Searching for the best lower bound from a fixed number of operators: two C–H σ bonds of housane with its C2–H9 bond stretched to 2.50 Å

Housane (C₅H₈, SMILES C1CC2CC12, with its heavy atoms numbered from the left), with its C2–H9 bond stretched from 1.09 to 2.50 Å. Bond lengths in Å: C2–H8 1.09. We keep 4 electrons in 4 localized RHF/6-31G orbitals, and freeze the other 34. Filled in the mean field: 1 = σ(C2–H9), 2 = σ(C2–H8). Empty: 3 = σ*(C2–H9), 4 = σ*(C2–H8).

Let a_p and b_p remove an up and a down electron from orbital p, and E_pq = a_p†a_q + b_p†b_q. Then H = Σ h_pq E_pq + ½ Σ (pq|rs) (E_pq E_rs − δ_qr E_ps) is defined by these rounded integrals, with h_pq = h_qp and (pq|rs) = (qp|rs) = (rs|pq). Any others are set to zero. That can drop small repulsion integrals, apart from their mean field, which we add to h. With that and the rounding, this H is only a model of the active space. Energies are in millihartree.
h11 = −1281, h22 = −1983, h33 = −1288, h44 = −1068, h12 = −20, h13 = −204, h14 = −38, h23 = −24, h24 = −102, h34 = −64
(11|11) = 413, (11|22) = 289, (11|33) = 406, (11|44) = 282, (22|22) = 697, (22|33) = 390, (22|44) = 643, (33|33) = 470, (33|44) = 382, (44|44) = 643
(12|12) = 15, (13|13) = 160, (14|14) = 11, (23|23) = 29, (24|24) = 159, (34|34) = 22
(11|12) = 17, (11|13) = −41, (11|14) = −5, (11|23) = 18, (11|24) = 47, (11|34) = 11, (22|12) = −15, (22|13) = 132, (22|14) = 30, (22|23) = −9, (22|24) = 13, (22|34) = −3, (33|12) = 14, (33|13) = 40, (33|14) = −2, (33|23) = 13, (33|24) = 89, (44|12) = −16, (44|13) = 129, (44|14) = 28, (44|23) = −8, (44|24) = −11, (44|34) = −6
(12|13) = 3, (12|14) = 5, (12|23) = 20, (12|24) = 17, (12|34) = 13, (13|14) = 11, (13|23) = 4, (13|24) = 44, (13|34) = −9, (14|23) = 11, (14|24) = −11, (14|34) = 12, (23|24) = 8, (23|34) = 21, (24|34) = −5

E₀ is the lowest energy of this finite-basis H for N↑ = 2 up and N↓ = 2 down electrons. Write u_p = a_p†a_p and d_p = b_p†b_p for the occupations. ⟨H⟩ is linear in the moments, the expectation values of normal-ordered products, which make up the reduced density matrices (RDMs). As H is real, we can take the state to be real, so that a product and its adjoint have the same moment. We also average every state over exchanging up and down, so that ⟨d1⟩ = ⟨u1⟩ and so on. Minimizing ⟨H⟩ over all values of the moments that meet a chosen set of necessary conditions is a semidefinite program, and gives a lower bound (the variational 2-RDM method, or bootstrap).

The N-representability conditions that we impose are:
- Sum rules: ⟨(N↑ − 2)X⟩ = ⟨(N↓ − 2)X⟩ = 0, where X is 1, a_p†a_q or b_p†b_q.
- Box bounds: a product of occupations has a moment between 0 and 1, and any other moment is within ±0.5.
- ⟨A†A⟩ ≥ 0 for each single operator A that is a product of one or two creators or annihilators.
- The square O†O has ⟨O†O⟩ ≥ 0 for every real combination O of the operators in a chosen basis, so that their moment matrix ⟨A†B⟩ is positive semidefinite. It has a block for each way of changing N↑ and N↓, up to exchanging them: a†a (with b†b and 1), a†b, aa, ba, a†a†, a†b†, a and a†. Complete blocks give the P (pair), Q (hole pair) and G (particle–hole) conditions.

This H is small enough to diagonalize, so we do that first. To make a trial state, we take the main kets of the exact lowest state, and optimize and round their amplitudes. This trial state, which we don't normalize, gives an upper bound. In its kets, pq creates the singlet pair a_p†b_q† + a_q†b_p†, and pp creates a_p†b_p†.
ψ = 100|11 22⟩ − 37|22 33⟩ − 9|11 44⟩ + 8|13 22⟩ − 4|22 34⟩ + 3|33 44⟩ + 2|12 34⟩ + 2|24 33⟩ − |11 24⟩ − |11 33⟩ − |12 44⟩ − |13 24⟩ − |13 44⟩
Its energy is U ≈ −4370.084, and its correlation energy, counted from its first ket, is 78. The orbitals hold 1.74, 1.98, 0.25 and 0.02 electrons, each rounded separately. By the gap we mean U minus the lower bound, and by a gain or loss a rise or fall of the lower bound. We also solve with complete blocks beforehand, and use that bound and E₀ to judge our progress and decide when to stop.

We start with the operators that come nearest to annihilating ψ, those whose ⟨A†A⟩ in ψ is under 0.5 times its average over all states with this number and spin:
Block a†a: all but the constant, u1, u2, a3†a1, a3†a2, a4†a1, a4†a2, d1, d2, b3†b1, b3†b2, b4†b1 and b4†b2
Block a†b: all but a1†b2, a3†b1, a3†b2, a4†b1 and a4†b2
Block aa: all but a2a1 and a3a2
Block ba: all but b1a1, b2a1, b1a2, b2a2, b3a2 and b2a3
Block a†a†: all but a1†a4† and a3†a4†
Block a†b†: all but a1†b4†, a3†b3†, a3†b4†, a4†b1†, a4†b3† and a4†b4†
Block a: a3, a4
Block a†: a1†, a2†
The bound is then −4900.

We may add 15 operators, and want the smallest gap. We first choose them greedily. At each step we look for single operators or small groups that would rule out the current minimizer, and shortlist them, mainly by cheap estimates that use ψ. We try each candidate by solving again, and keep the one that raises the bound most per operator. Those that we show or work through are picked afterwards: the winner, and a sample that favours large gains and violations. Choices are made before rounding, and ties or very near ties are broken arbitrarily. Gains, losses and computed bounds follow from the rounded gaps, so a very small gain or loss shows as zero. Moments, matrix entries, weights and other diagnostics are each rounded from unrounded values, so they can disagree in the last digits, or show as zero when small. Numbers are computed in floating point unless they are called proved. Proved bounds are rounded outwards, and the windows between them come from the printed numbers, as do percentages. By the minimizer we mean the optimal moments, taken near their analytic centre if they aren't unique.

The dual solution is a certificate: it writes ⟨H⟩ as the bound plus nonnegative terms, such as weighted squares. A term's slack is its value in ψ, so the slacks add up to the gap and show where the bound, or ψ, falls short. In a tight certificate, an operator's square can therefore have a large weight only if the operator nearly annihilates ψ. A certificate's split into squares isn't unique, so squares that we quote in different places can come from different splits.

Step 1. The gap is 530. We try 39 candidates, and show 11.
Slack in each block or other part of the certificate, leaving out any that rounds to zero: box bounds 467, single operators 1, a†a 13, a†b 8, ba 7, a†b† 34.
Terms with most slack, taking at most one from each block: 318(0.5 + ⟨a2†b2†b4a4⟩) has 131; 176(0.5 + ⟨a1†b2†b4a3⟩) has 84; 132(0.5 + ⟨a1†a2†a4a3⟩) has 65.
(a) The minimizer has ⟨a1†b1†b4a4⟩ = −0.5 (0.00 in ψ; coefficient 22 in ⟨H⟩, counting every term with this moment), ⟨u1d1⟩ = 0 (0.86 in ψ) and ⟨u4d4⟩ = 0.00. For O = b1a1 + b4a4,
⟨O†O⟩ = ⟨u1d1⟩ + ⟨u4d4⟩ + 2⟨a1†b1†b4a4⟩ = 0.00 + 0.00 − 1.00 = −1.00, against 0.87 in ψ.
Adding b1a1 would constrain ⟨a1†b1†b3a3⟩, ⟨a1†b1†b4a3⟩, ⟨a1†b1†b4a4⟩ and ⟨d1a1†a3⟩, whose box-bound terms have slack 58 + 20 + 11 + 2 = 91. It gains 133.
(b) The minimizer has ⟨a1†b2†b4a4⟩ = 0.5 (0.01 in ψ; coefficient −44 in ⟨H⟩), ⟨a2†b2†b4a4⟩ = −0.5 (−0.09 in ψ; coefficient 318 in ⟨H⟩), ⟨u2⟩ = 0.99, ⟨u4⟩ = 0.01, ⟨u1u4⟩ = 0.00, ⟨u2u4⟩ = 0.01 and ⟨u4a1†a2⟩ = 0.00. For O = b1†b4 − b2†b4 − 0.7 a4†a2,
⟨O†O⟩ = [⟨u4⟩ − ⟨u1u4⟩] + [⟨u4⟩ − ⟨u2u4⟩] + 0.49[⟨u2⟩ − ⟨u2u4⟩] + 2⟨u4a1†a2⟩ − 1.4⟨a1†b2†b4a4⟩ + 1.4⟨a2†b2†b4a4⟩ = 0.01 + 0.00 + 0.48 + 0.00 − 0.70 − 0.70 = −0.91, against 0.36 in ψ.
Adding a4†a2 would constrain ⟨a2†b2†b4a4⟩, ⟨a1†b2†b4a3⟩, ⟨a1†a2†a4a3⟩, ⟨a1†b2†b4a4⟩ and ⟨a2†b2†b4a3⟩, whose box-bound terms have slack 131 + 84 + 65 + 22 + 16 = 318. It gains 282.
(c) The minimizer has ⟨a1†b3†b1a3⟩ = −0.49 (0.01 in ψ; coefficient 320 in ⟨H⟩), ⟨u1⟩ = 0.50 (0.87 in ψ), ⟨u2a1†a3⟩ = 0.50 (0.04 in ψ; coefficient 448 in ⟨H⟩), ⟨u1u3⟩ = 0 and ⟨d2a1†a3⟩ = 0.50. For O = a3†a1 + b3†b1 − 0.7 d2,
⟨O†O⟩ = 2[⟨u1⟩ − ⟨u1u3⟩] + 0.49⟨u2⟩ + 2⟨a1†b3†b1a3⟩ − 1.4⟨d2a1†a3⟩ − 1.4⟨u2a1†a3⟩ = 1.00 + 0.49 − 0.98 − 0.70 − 0.70 = −0.89, against 2.1 in ψ.
Adding a3†a1, d2 and b3†b1 would constrain ⟨a1†b2†b4a3⟩, ⟨a1†a2†a4a3⟩, ⟨a1†b1†b3a3⟩, ⟨a1†b1†b4a3⟩ and ⟨a1†b2†b3a3⟩, whose box-bound terms have slack 84 + 65 + 58 + 20 + 8 = 235. They gain 273, and separately they gain 250, 2 and 250.
Gains from other candidates: a3†a1 → 250; a3†a2 → 136; b3†b1 → 250; a3†b1 → 150; a4†b2 → 170; b2a2 → 167; a3†a4† → 59; a4†b3† → 134.
We keep a4†a2, which moves an electron from σ(C2–H8) to σ*(C2–H8). The new certificate has a4†a2 in the square of b2†b4 + 0.55 b1†b3 + 0.42 a1†a3 + 0.38 a4†a2 + …, with weight 423, and its cross terms with a4†a2 supply all of the coefficient 318 of ⟨a2†b2†b4a4⟩ in ⟨H⟩.

Step 2. The gap is 247.6. We try 38 candidates, and show 13.
Terms with most slack: the square of b2†b4 + 0.69 b1†b3 + 0.53 a1†a3 + 0.43 a4†a2 + … with weight 310 has 64; 320(0.5 + ⟨a1†b1†b3a3⟩) has 58.
(a) The minimizer has ⟨a1†b2†b3a3⟩ = −0.5 (0.00 in ψ; coefficient 16 in ⟨H⟩), ⟨a1†b1†b4a3⟩ = −0.5 (−0.03 in ψ; coefficient 44 in ⟨H⟩), ⟨u1⟩ = 0.49 (0.87 in ψ), ⟨u3⟩ = 0.51, ⟨u4⟩ = 0.03, ⟨u1u3⟩ = 0.00, ⟨u1u4⟩ = 0.02, ⟨u2u3⟩ = 0.50 and ⟨a1†a3†a4a2⟩ = 0.00. For O = a3†a1 + b1†b4 + b2†b3,
⟨O†O⟩ = [⟨u1⟩ − ⟨u1u3⟩] + [⟨u4⟩ − ⟨u1u4⟩] + [⟨u3⟩ − ⟨u2u3⟩] + 2⟨a1†b1†b4a3⟩ + 2⟨a1†b2†b3a3⟩ − 2⟨a1†a3†a4a2⟩ = 0.49 + 0.01 + 0.01 − 1.00 − 1.00 + 0.00 = −1.49, against 0.81 in ψ.
Adding a3†a1 would constrain ⟨a1†b1†b3a3⟩, ⟨a1†b1†b4a3⟩ and ⟨a1†b2†b3a3⟩, whose box-bound terms have slack 58 + 20 + 8 = 86. It gains 123.2.
(b) The minimizer has ⟨a1†b2†b3a4⟩ = −0.5 (−0.02 in ψ; coefficient 44 in ⟨H⟩) and ⟨a1†b1†b4a3⟩ = −0.5 (−0.03 in ψ; coefficient 44 in ⟨H⟩). For A = a1†b1†, B = a1†b2† and C = a4†b3†,
⟨A†A⟩ = 1 − 2⟨u1⟩ + ⟨u1d1⟩ = 0.02
⟨A†B⟩ = −⟨a1†a2⟩ + ⟨d1a1†a2⟩ = −0.01, ⟨B†B⟩ = 1 − ⟨u1⟩ − ⟨u2⟩ + ⟨u1d2⟩ = 0.03
⟨A†C⟩ = ⟨a1†b1†b4a3⟩ = −0.5, ⟨B†C⟩ = ⟨a1†b2†b3a4⟩ = −0.5, ⟨C†C⟩ = 1 − ⟨u3⟩ − ⟨u4⟩ + ⟨u3d4⟩ = 0.48
So O = A + B + C has ⟨O†O⟩ = −1.5, against 0.89 in ψ.
Adding a4†b3† would constrain ⟨a1†b2†b3a4⟩ and ⟨a1†b1†b4a3⟩, whose box-bound terms have slack 21 + 20 = 41. It gains 50.7.
Gains from other candidates: u1 → 4.1; a3†a1, a3†a2 and a4†a1 → 186.6; a4†a1 → 53.3; b3†b1 → 121.8; a3†b1 → 116.4; a3†b2 → 47.7; a4†b2 → 15.3; a2a1 and a3a2 → 6.5; b1a1 → 101.4; b1a2 → 36.9; a3†b3† → 107.0.
We keep a3†a1, which moves an electron from σ(C2–H9) to σ*(C2–H9). To see why b1†b3 and a3†a1 go together, note that b1†b3|22 33⟩ = a3†a1|11 22⟩. These kets have amplitudes −37 and 100 in ψ, so they cancel in b1†b3 + 0.37 a3†a1. Its square averages to 0.0092 in ψ, against 0.13 for b1†b3 alone. The new certificate has a3†a1 in the square of b1†b3 + 0.64 a3†a1 + 0.51 a1†a3 + 0.39 b2†b4 + …, with weight 249, and its cross terms with a3†a1 supply all of the coefficient 320 of ⟨a1†b1†b3a3⟩ in ⟨H⟩.

In tables, O combines the new operators, and perhaps some already in the basis, so that its square has a negative average at the minimizer.

Step 3. The gap is 124.4. We try 34 candidates, and show 9.
Slack by part: box bounds 61, a†a 44, a†b 5, aa 1, ba 1, a†a† 1, a†b† 11.
Terms with most slack: 58(0.5 + ⟨a2†b2†b3a3⟩) has 29; the square of b1†b3 + 0.77 b2†b4 + 0.66 a3†a1 + 0.53 a1†a3 + … with weight 225 has 28.
The off-diagonal moments that lower the minimizer's energy most, relative to ψ, are ⟨a1†b3†b1a3⟩ = −0.15 (0.01 in ψ; coefficient 320 in ⟨H⟩), ⟨a2†b2†b4a4⟩ = −0.20 (−0.09 in ψ; coefficient 318 in ⟨H⟩) and ⟨a2†b2†b3a3⟩ = −0.5 (−0.01 in ψ; coefficient 58 in ⟨H⟩).
The minimizer has ⟨u3⟩ = 0.311 (0.13 in ψ), ⟨u1⟩ = 0.688, ⟨u4⟩ = 0.05, ⟨u1u3⟩ = 0.000, ⟨u1u4⟩ = 0.03, ⟨a3†a4⟩ = 0.076 and ⟨u1a3†a4⟩ = 0.002. For O = a1†a3† + 0.2 a1†a4†,
⟨O†O⟩ = [1 − ⟨u1⟩ − ⟨u3⟩ + ⟨u1u3⟩] + 0.04[1 − ⟨u1⟩ − ⟨u4⟩ + ⟨u1u4⟩] + 0.4[⟨u1a3†a4⟩ − ⟨a3†a4⟩] = 0.0010 + 0.0117 − 0.0296 = −0.0169, against 0.0018 in ψ.
Adding a1†a4† gains 10.6.
Other candidates:
add | O | ⟨O†O⟩ | in ψ | gain
1 | b1†b3 + 0.6 a3†a1 + 0.5 a1†a3 + 0.3 d3 − 0.2 | −0.024 | 0.076 | 1.8
a3†a2, a4†a1 | b2†b3 + 0.5 a3†a2 + 0.5 a4†a1 | −0.65 | 0.41 | 63.4
b3†b2 | a2†a3 + 0.5 b3†b2 | −0.31 | 0.21 | 48.5
a3†b1 | a2†b4 − 0.7 a3†b1 | −0.43 | 0.41 | 47.0
a3†b2 | a2†b3 − 0.5 a3†b2 | −0.33 | 0.21 | 26.8
b1a1 | b4a4 + 0.7 b1a1 | −0.48 | 0.43 | 47.2
b1a2 | b4a3 + 0.5 b1a2 | −0.30 | 0.20 | 18.3
a3†b3† | a2†b2† + 0.7 a3†b3† | −0.48 | 0.42 | 64.6
We keep a3†b3†, which puts a pair into σ*(C2–H9). Note that a1†b1†|22 33⟩ = a3†b3†|11 22⟩. These kets have amplitudes −37 and 100 in ψ, so they cancel in a1†b1† + 0.37 a3†b3†. Its square averages to 0.0032 in ψ, against 0.12 for a1†b1† alone. The new certificate has a3†b3† in the square of a1†b1† + 0.4 a3†b3† + 0.22 a2†b2† + 0.11 a2†b4† + …, with weight 325, and its cross terms with a3†b3† supply 260 of the coefficient 320 of ⟨a1†b1†b3a3⟩ in ⟨H⟩.

Steps 4 to 13, showing only what we keep:
step | gap | add | O | ⟨O†O⟩ | in ψ | gain
4 | 59.8 | a4†a1 | b1†b4 + b2†b3 + 0.8 a4†a1 | −1.0 | 0.53 | 30.0
5 | 29.78 | a4†b4† | a2†b2† + 0.2 a4†b4† | −0.019 | 0.012 | 6.49
6 | 23.29 | b1a1 | b3a3 + 0.4 b1a1 | −0.016 | 0.0013 | 5.06
7 | 18.23 | b4†b2 | a2†a4 + 0.5 b1†b3 + 0.3 a3†a1 + 0.2 b4†b2 | −0.015 | 0.025 | 3.75
8 | 14.48 | a3a2 | a4a2 − 0.2 a3a2 | −0.0069 | 0.0018 | 3.58
9 | 10.90 | b2a2 | b4a4 + 0.1 b2a2 | −0.0094 | 0.00033 | 2.39
10 | 8.51 | a3†b4† | a1†b1† + 0.6 a2†b1† + 0.4 a3†b3† + 0.1 a3†b4† | −0.0057 | 0.0065 | 1.41
11 | 7.10 | a4†b3† | a1†b2† + a2†b1† + 0.1 a3†b4† + 0.1 a4†b3† | −0.0072 | 0.0073 | 1.29
12 | 5.81 | a1†b4† | a1†b3† + 0.9 a2†b3† + 0.5 a3†b1† − 0.3 a1†b1† + 0.2 a1†b4† | −0.0028 | 0.0060 | 0.61
13 | 5.20 | a3†b1, a4†b2 | a2†b4 + 0.9 a1†b3 − 0.4 a3†b1 − 0.1 a4†b2 | −0.035 | 0.0032 | 0.82

With 14 operators added, the bound is −4374.46 and the gap is 4.38. We stop here, because the gap is already small enough. From now on we allow only 14 operators, instead of 15.

Later choices can make earlier ones redundant, so we next try swaps. We take out each of the added operators in turn, try up to 20 likely others in its place, and list the best of them. For up to seven rounds we make the best swap, unless it gains very little. After the first round, a table may show only the best swap and a random sample of the others.

Swap 1. The gap is 4.38.
Slack by part: a†a 1.81, a†b 0.31, aa 0.47, ba 0.43, a†a† 0.02, a†b† 1.34.
Off the diagonal, the energy is lowered most by ⟨a1†b2†b4a3⟩ = −0.044 (−0.025 in ψ; coefficient 176 in ⟨H⟩), ⟨a2†a4⟩ = −0.008 (−0.016 in ψ; coefficient −408 in ⟨H⟩), ⟨a2†b2†b4a4⟩ = −0.094 (−0.088 in ψ; coefficient 318 in ⟨H⟩) and ⟨d4a1†a3⟩ = −0.003 (0.001 in ψ; coefficient 516 in ⟨H⟩).
take out | gap without it | put in | gap then
a3†a1 | 28.16 | b3†b1 | 4.35
a4†a1 | 4.54 | b3†b1 | 4.26
a4†a2 | 9.37 | b3†b1 | 4.97
b4†b2 | 7.38 | b3†b1 | 4.89
a3†b1 | 4.81 | b3†b2 | 4.59
a4†b2 | 4.91 | b3†b1 | 4.62
a3a2 | 6.79 | a1†a4† | 4.38
b1a1 | 6.01 | a3†b2 | 5.78
b2a2 | 6.35 | a3†b2 | 5.85
a1†b4† | 4.96 | a4†b1† | 4.38
a3†b3† | 11.44 | a3†b2 | 9.49
a3†b4† | 5.19 | a3†a2 | 4.77
a4†b3† | 5.35 | a3†a2 | 4.98
a4†b4† | 7.55 | b3†b1 | 7.10
We swap a4†a1 for b3†b1.

Swap 2. The gap is 4.26.
Terms with most slack: the square of a2†a1 + b2†b1 − 0.88 a3†a4 − 0.88 b3†b4 + … with weight 28 has 1.0; the square of a2†b2† + 0.29 a4†b2† + 0.27 a1†b3† + 0.23 a2†b1† + … with weight 285 has 0.5.
take out | gap without it | put in | gap then
a3†a1 | 4.54 | b3a2 | 4.30
a4†a2 | 5.05 | u1 | 4.79
b3†b1 | 4.54 | b3a2 | 4.30
b4†b2 | 5.05 | d1 | 4.79
a3†b1 | 4.80 | b3a2 | 4.59
a4†b2 | 4.88 | b3a2 | 4.58
a3a2 | 6.43 | a1†a4† | 4.26
b1a1 | 6.17 | a4†b1 | 5.79
b2a2 | 6.26 | a3†b2 | 5.76
a1†b4† | 4.89 | a4†b1† | 4.26
a3†b3† | 11.21 | a3†b2 | 9.28
a3†b4† | 5.29 | a3†a2 | 4.76
a4†b3† | 5.42 | a3†a2 | 4.94
a4†b4† | 7.28 | a4†b1 | 6.98
These swaps would gain very little, if anything, so we stop.

A greedy search favours the blocks that it has already opened. So for each block that lacks more than 4 operators at the start, we also try filling it first, and using the others only once it stops gaining. In both stages we undo any last steps that gain little per operator. These are the operators picked, with the gap after each:
Block a†a first: a4†a2 → 247.6; a3†a1 → 124.4; a3†a2 → 75.7; b3†b1 → 60.2; a4†a1 → 46.2; u1 → 39.9; d2 → 17.77; the constant → 15.83; b4†b2 → 15.53; a3†b3† → 6.38; a4†b4† → 5.52; a3†b1 → 5.05; a3a2 → 4.53; a4†b2 → 4.19.
Block a†b first: a4†b2 → 360; a3†b1 → 228.8; a3†b2 → 124.9; a4†b1 → 104.1; a1†b2 → 101.8; a3†a1 → 36.2; b4†b2 → 26.29; u1 and d2 → 12.03; b3†b1 → 9.16; a3†b3† → 6.36; b1a1 → 5.46; b2a2 → 4.66; a4†a2 → 4.25.
Block ba first: b2a2 → 363; b1a1 → 227.1; b2a1 → 106.4; b2a3 → 98.5; a3†a1 → 27.34; a4†a2 → 21.12; b4†b2 → 16.78; a3†b3† → 13.36; a4†b4† → 9.27; b1a2 → 7.75; a3a2 → 6.49; a3†b4† and a4†b3† → 4.82; a1†b4† → 4.54.
Block a†b† first: a4†b4† → 378; a3†b3† → 235.5; a3†b4† → 101.9; a4†b1† → 98.8; a4†b3† → 97.1; a3†a1 → 22.07; a4†a2 → 16.49; b4†b2 → 11.58; d1 and d2 → 6.66; b3†b1 → 5.76; a3†b1 → 5.20; a4†b2 → 4.76; b1a1 → 4.39.
We also try a beam search, with a tighter shortlist. It extends each basis by only its most promising candidates, and keeps the best four such bases of each size, counting those with equal gaps as one. It picks these, with the gap after each: a4†a2 → 247.6; a3†a1 → 124.4; a3†b3† → 59.8; a4†a1 → 29.78; a4†b4† → 23.29; b1a1 → 18.23; a3a2 → 14.57; b3†b1 → 10.94; u1 and d2 → 6.51; a3†a2 → 5.10; a3†b1 and a4†b2 → 4.30; b2a2 → 3.96.

We can also work downwards, by completing blocks and then repeatedly dropping the new operators that the certificate needs least, until few enough are left:
blocks completed | new operators | gap with them all | left after pruning | gap
all | 38 | 2.556 | 1, u1, a3†a1, d1, b3†b1, a4†b2, b1a1, b2a1, b1a2, b2a2, a3†b3†, a3†b4†, a4†b3†, a4†b4† | 11.32

The best choice that we kept is u1, a3†a1, a3†a2, a4†a1, a4†a2, d2, b3†b1, a3†b1, a4†b2, a3a2, b1a1, b2a2, a3†b3† and a4†b4†, with a gap of 3.96 against the greedy 4.38. It has 10 operators in common with the greedy choice.

Completing every block, which gives all of P, Q and G, would leave a gap of 2.556. Adding the T1 and T2 conditions as well, ⟨O†O + OO†⟩ ≥ 0 for every cubic O, would leave 0.644.

The sum-of-squares certificate for the conditions that we chose, rounded to rational numbers and verified in exact arithmetic, proves E₀ ≥ −4374.05. These are some of its main squares:
weight | operator | slack
1241 | b2†b4 − 0.2 d4 + 0.14 u3 + 0.1 a4†a2 + … | 0.63
402 | u3 + 0.75 u1 − 0.74 d4 − 0.69 d2 + … | 0.73
106 | b2†b3 + 0.65 b1†b3 + 0.55 a1†a3 + 0.47 a2†a1 + … | 0.70
80 | b3a3 + 0.35 b4a4 + 0.33 b1a1 + 0.32 b4a2 + … | 0.09
74 | a1†b3 − 0.53 a3†b3 + 0.32 a1†b1 − 0.3 a3†b1 + … | 0.13
62 | a1†b1† + 0.32 a3†b3† − 0.3 a1†b3† − 0.3 a3†b1† + … | 0.12
Note that b2†b4|11 44⟩ = a4†a2|11 22⟩. These kets have amplitudes −9 and 100 in ψ, so they cancel in b2†b4 + 0.09 a4†a2. Its square averages to 0.0014 in ψ, against 0.0093 for b2†b4 alone.
Note that u1|11 22⟩ = d2|11 22⟩. So this ket of ψ is annihilated by u1 − d2. Its square averages to 0.13 in ψ, against 0.87 for u1 alone.
Since b2†b3 puts an electron into the nearly full σ(C2–H8), it nearly annihilates ψ, and its square averages to only 0.0017 there.

With the trial state, we have proved −4374.05 ≤ E₀ ≤ −4370.08, a window of 3.97, or 5.1% of ψ's correlation energy. Our earlier diagonalization gave E₀ ≈ −4370.73, so the lower bound is off by 3.32 and the upper by 0.65.